Two-electron density-matrix bounds for the H₁₀²⁺ prism at 2 Å, (8e, 10o)

The 10 protons form a pentagonal prism, whose edges all have the length 2 Å. H is the Coulomb Hamiltonian of 8 electrons in the 10 natural orbitals of a ¹A₁ CASSCF/cc-pVDZ solution. This finite model is defined by its integrals in double precision, and its lower bounds say nothing about the continuum.

Orbitals (C2v labels; main atomic weights):
1 (a₁): σ
2 (a₁): σ; H4/H5/H9/H10 1s 52%, H2/H7 1s 40%
3 (b₂): σ; H1/H3/H6/H8 1s 72%, H4/H5/H9/H10 1s 27%
4 (b₁): σ
5 (a₂): mixed; H1/H3/H6/H8 1s 72%, H4/H5/H9/H10 1s 28%
6 (b₁): mixed; H4/H5/H9/H10 1s 52%, H2/H7 1s 40%
7 (a₁): σ*; H1/H3/H6/H8 1s 52%, H2/H7 1s 40%
8 (b₂): σ*; H4/H5/H9/H10 1s 72%, H1/H3/H6/H8 1s 27%
9 (a₂): σ*; H4/H5/H9/H10 1s 72%, H1/H3/H6/H8 1s 28%
10 (b₁): σ*; H1/H3/H6/H8 1s 52%, H2/H7 1s 40%

The determinant Φ with occupations |2222000000⟩ lies at −3.8196 hartree. E is H's lowest singlet eigenvalue, in millihartree (mEh) from there, and −E will be called the correlation energy. How closely does each positivity condition bound E, and what does it forbid?

Energy bounds are rounded outwards (lower ones down, upper ones up). The gaps and percentages that follow come from the printed numbers, and are rounded down where marked ≥.

⟨H⟩ is linear in the one- and two-electron density matrices (the moments), so its minimum under conditions that every state obeys is a lower bound, here certified in interval arithmetic. The minimizing moments are called the optimum. With annihilators a, occupations n = a†a and their total N, ⟨B†B⟩ ≥ 0 for any linear combination B of monomials aa (D), a†a† (Q) or a†a (G). For aaa (T1) or a†aa (T2), the three-electron terms cancel in ⟨B†B + BB†⟩ ≥ 0. The moments are spin-invariant, and obey the sum rules ⟨X(N − 8)⟩ = ⟨XS_z⟩ = 0 for X = 1 or a†a. So the 8 electrons form 10 singlet and 18 triplet pairs, and the 12 holes 21 and 45. The 719 distinct moments fill blocks of these sizes.
operators | A₁ | A₂ | B₁ | B₂
D, Q, spin 0 | 18 | 12 | 13 | 12
D, Q, spin 1 | 8 | 12 | 13 | 12
G, spin 0 | 26 | 24 | 26 | 24
G, spin 1 | 26 | 24 | 26 | 24
T1, spin 1/2 | 83 | 82 | 83 | 82
T1, spin 3/2 | 28 | 32 | 28 | 32
T2, spin 1/2 | 252 | 248 | 252 | 248
T2, spin 3/2 | 111 | 114 | 111 | 114

H couples Φ by V = 86 mEh to a function with occupations |2211101000⟩ that lies Δ = 347 above it, so those two alone reach about Δ/2 − √(V² + Δ²/4) = −20. Full CI (3,540 ¹A₁ functions) gives a state Ψ with the leading weights |2222000000⟩ 0.492, |2211101000⟩ 0.026, |2121011000⟩ 0.026, |2121100100⟩ 0.026, |2211010100⟩ 0.026, |2202200000⟩ 0.022 and occupations 1.814, 1.659, 1.659, 1.600, 0.282, 0.282, 0.234, 0.234, 0.118, 0.118. With such a weight, Φ may lie well above the Hartree–Fock determinant, which would make relative gaps look smaller. Another singlet lies only about 57 mEh higher, so an optimum may resemble a mixture of states more than Ψ. Ψ proves E ≤ −299.2 and is numerically exact, so a lower bound's gap to that is its own slack. Among cheaper upper bounds, CISD (92 functions) gives −218, CISDT (459 functions) gives −236 and CISDTQ (1,417 functions) gives −287.7.

In the ladder, Pauli caps each spin orbital at one electron. An eigenvalue is the least value of a condition's mean square over B with coefficients of norm 1, and the last column has those below −10⁻⁵ of the next two conditions, at each optimum.
conditions | E ≥ | gap | gap over −E | seconds | eigenvalues
D | −2084 | 1784.8 | 597% | 0.2 | Q −1.7, G −5.7
D+Pauli | −1918 | 1618.8 | 541% | 0.2 | Q −0.80, G −3.8
DQ | −1570 | 1270.8 | 425% | 0.3 | G −2.7, T1 −0.48
DG | −392.7 | 93.5 | 31% | 0.3 | Q −0.031, T1 −0.12
DQG | −391.7 | 92.5 | 31% | 0.4 | T1 −0.11, T2 −0.15
DQG+T1 | −356.3 | 57.1 | 19% | 1.1 | T2 −0.049
DQG+T2 | −321.4 | 22.2 | 7.4% | 7.6 | T1 −0.0073
DQG+T1+T2 | −320.2 | 21.0 | 7.0% | 11 | –

D alone lets orbital 1 [σ] hold 3.25 electrons, and Pauli closes 9.3% of the D gap.

The D+Pauli optimum violates Q, for example on orbitals 1, 4 [σ]. Take B₁ = a†₁↑a†₄↓ and B₂ = a†₁↓a†₄↑.
rounded mean of | Ψ | D+Pauli
B₁†B₁ = (1−n₁↑)(1−n₄↓) = 1 − n₁↑ − n₄↓ + n₁↑n₄↓ | 0.036 | 0.016
B₂†B₂ = (1−n₁↓)(1−n₄↑) = 1 − n₁↓ − n₄↑ + n₁↓n₄↑ | 0.036 | 0.016
B₁†B₂ = a₄↓a₁↑a†₁↓a†₄↑ = a†₁↓a†₄↑a₄↓a₁↑ | −0.019 | 0.668
In the last column the cross term's size exceeds the Cauchy–Schwarz limit √(0.016×0.016) = 0.016. For B = B₁ − B₂, ⟨B†B⟩ = 0.016 + 0.016 − 2×0.668 = −1.304, against 0.110 in Ψ. In all, Q closes 21% of the D+Pauli gap. Imposing this 2×2 block alone gives E ≥ −1886, or 9.2% of the gain from Q. All of Q on these 2 orbitals gives E ≥ −1874, or 13% of that gain.

The DQ optimum violates G, for example on orbitals 1, 4 [σ]. For B = a†₁↑a₄↑, B†B = (1−n₁↑)n₄↑ = n₄↑ − n₁↑n₄↑ has the mean 0.076 in Ψ, but −0.822 in that optimum. In all, G closes 93% of the DQ gap. Imposing this inequality alone gives E ≥ −1568, or 0.2% of the gain from G. All of G on these 2 orbitals gives E ≥ −1567, or 0.3% of that gain.

The DG optimum violates Q, for example on orbitals 1, 2 [σ] and 5 [mixed]. Take B₁ = a†₅↑a†₅↓, B₂ = a†₂↑a†₂↓ and B₃ = a†₁↑a†₁↓.
rounded mean of | Ψ | DG
B₁†B₁ = (1−n₅↑)(1−n₅↓) = 1 − n₅↑ − n₅↓ + n₅↑n₅↓ | 0.781 | 0.773
B₂†B₂ = (1−n₂↑)(1−n₂↓) = 1 − n₂↑ − n₂↓ + n₂↑n₂↓ | 0.075 | 0.142
B₃†B₃ = (1−n₁↑)(1−n₁↓) = 1 − n₁↑ − n₁↓ + n₁↑n₁↓ | 0.025 | 0.029
B₁†B₂ = a₅↓a₅↑a†₂↑a†₂↓ = a†₂↑a†₂↓a₅↓a₅↑ | −0.030 | 0.017
B₁†B₃ = a₅↓a₅↑a†₁↑a†₁↓ = a†₁↑a†₁↓a₅↓a₅↑ | −0.035 | −0.121
B₂†B₃ = a₂↓a₂↑a†₁↑a†₁↓ = a†₁↑a†₁↓a₂↓a₂↑ | 0.015 | 0.054
For B = B₁ − 2B₂ + 5B₃, the last column gives ⟨B†B⟩ = 0.773 + 4×0.142 + 25×0.029 − 4×0.017 − 10×0.121 − 20×0.054 = −0.292, against 1.176 in Ψ. In all, Q closes 1.1% of the DG gap. Imposing this 3×3 block alone gains next to nothing. All of Q on these 3 orbitals gains next to nothing.

The DQG optimum violates T1, for example on orbitals 2, 3, 4 [σ] and 5, 6 [mixed]. Take B₁ = a₆↑a₄↑a₂↑ and B₂ = a₅↑a₄↑a₃↑ (braces are anticommutators).
rounded mean of | Ψ | DQG
{B₁†, B₁} = n₂↑n₄↑n₆↑ + (1−n₂↑)(1−n₄↑)(1−n₆↑) = 1 − n₂↑ − n₄↑ − n₆↑ + n₂↑n₄↑ + n₂↑n₆↑ + n₄↑n₆↑ | 0.041 | −0.001
{B₂†, B₂} = n₃↑n₄↑n₅↑ + (1−n₃↑)(1−n₄↑)(1−n₅↑) | 0.041 | −0.001
{B₁†, B₂} = [n₄↑ + (1−n₄↑)]a†₂↑a†₆↑a₅↑a₃↑ = a†₂↑a†₆↑a₅↑a₃↑ | −0.010 | −0.018
The last column's −0.001 for B₁ is already impossible, and the cross term makes it worse. For B = B₁ + B₂, ⟨B†B + BB†⟩ = −0.001 − 0.001 − 2×0.018 = −0.038, against 0.062 in Ψ. In all, T1 closes 38% of the DQG gap. Imposing this 2×2 block alone gives E ≥ −391.5, or 0.6% of the gain from T1. All of T1 on these 5 orbitals gives E ≥ −391.1, or 1.7% of that gain.

The DQG optimum violates T2, for example on orbitals 2, 3 [σ] and 5, 6 [mixed]. Take B₁ = a†₅↓a₂↓a₂↑, B₂ = a†₃↓a₆↑a₂↓ and B₃ = a†₃↑a₆↑a₂↑.
rounded mean of | Ψ | DQG
{B₁†, B₁} = n₂↑n₂↓(1−n₅↓) + (1−n₂↑)(1−n₂↓)n₅↓ = n₅↓ + n₂↑n₂↓ − n₂↑n₅↓ − n₂↓n₅↓ | 0.682 | 0.702
{B₂†, B₂} = n₂↓(1−n₃↓)n₆↑ + (1−n₂↓)n₃↓(1−n₆↑) | 0.119 | 0.029
{B₃†, B₃} = n₂↑(1−n₃↑)n₆↑ + (1−n₂↑)n₃↑(1−n₆↑) | 0.118 | 0.010
{B₁†, B₂} = −[n₂↓ + (1−n₂↓)]a†₂↑a†₃↓a₆↑a₅↓ = −a†₂↑a†₃↓a₆↑a₅↓ | −0.070 | −0.122
{B₁†, B₃} = [n₂↑ + (1−n₂↑)]a†₂↓a†₃↑a₆↑a₅↓ = a†₂↓a†₃↑a₆↑a₅↓ | −0.046 | −0.092
{B₂†, B₃} = −[n₆↑ + (1−n₆↑)]a†₂↓a†₃↑a₃↓a₂↑ = −a†₂↓a†₃↑a₃↓a₂↑ | 0.021 | −0.017
For B = B₁ + 3B₂ + 3B₃, the last column gives ⟨B†B + BB†⟩ = 0.702 + 9×0.029 + 9×0.010 − 6×0.122 − 6×0.092 − 18×0.017 = −0.537, against 2.497 in Ψ. In all, T2 closes 76% of the DQG gap. Imposing this 3×3 block alone gives E ≥ −391.5, or 0.3% of the gain from T2. All of T2 on these 4 orbitals gives E ≥ −389.6, or 3.0% of that gain.

The DQG+T1 optimum violates T2, for example on orbitals 8, 9, 10 [σ*]. Take B₁ = a†₉↑a₁₀↑a₈↑ and B₂ = a†₉↓a₁₀↓a₈↑.
rounded mean of | Ψ | DQG+T1
{B₁†, B₁} = n₈↑(1−n₉↑)n₁₀↑ + (1−n₈↑)n₉↑(1−n₁₀↑) = n₉↑ − n₈↑n₉↑ + n₈↑n₁₀↑ − n₉↑n₁₀↑ | 0.055 | 0.017
{B₂†, B₂} = n₈↑(1−n₉↓)n₁₀↓ + (1−n₈↑)n₉↓(1−n₁₀↓) | 0.047 | 0.001
{B₁†, B₂} = −[n₈↑ + (1−n₈↑)]a†₉↓a†₁₀↑a₁₀↓a₉↑ = −a†₉↓a†₁₀↑a₁₀↓a₉↑ | 0.003 | −0.014
In the last column the cross term's size exceeds the Cauchy–Schwarz limit √(0.017×0.001) = 0.004. For B = B₁ + B₂, ⟨B†B + BB†⟩ = 0.017 + 0.001 − 2×0.014 = −0.010, against 0.108 in Ψ. In all, T2 closes 63% of the DQG+T1 gap. Imposing this 2×2 block alone gains next to nothing. All of T2 on these 3 orbitals gains next to nothing.

The optima's moments, here and above, are uncertified. In this selection, n with no arrow counts both spins, and S is an orbital's spin.
rounded mean of | Ψ | DQG+T1+T2 | DQG+T1 | DQG | DQ
n₁ | 1.814 | 1.788 | 1.814 | 1.797 | 1.015
n₂, n₃ | 1.659 | 1.589 | 1.617 | 1.632 | 1.044
n₄ | 1.600 | 1.520 | 1.470 | 1.481 | 0.988
n₅, n₆ | 0.282 | 0.353 | 0.346 | 0.347 | 0.890
n₇, n₈ | 0.234 | 0.293 | 0.284 | 0.289 | 0.757
n₉, n₁₀ | 0.118 | 0.110 | 0.111 | 0.094 | 0.307
a†₆↑a†₆↓a₂↓a₂↑ | −0.146 | −0.141 | −0.159 | −0.190 | −0.554
a†₅↑a†₅↓a₄↓a₄↑ | −0.105 | −0.102 | −0.137 | −0.194 | −0.522
a†₇↑a†₇↓a₄↓a₄↑ | −0.081 | −0.081 | −0.040 | 0.011 | −0.184
S₂·S₄ | −0.050 | −0.052 | −0.044 | −0.020 | −0.356
S₂·S₃ | −0.031 | −0.038 | −0.037 | 0.026 | 0.122

So −320.2 ≤ E ≤ −299.2. CISD provably holds at least 218/391.7 ≥ 55.6% of the correlation energy by DQG, and 218/320.2 ≥ 68.0% by DQG+T1+T2.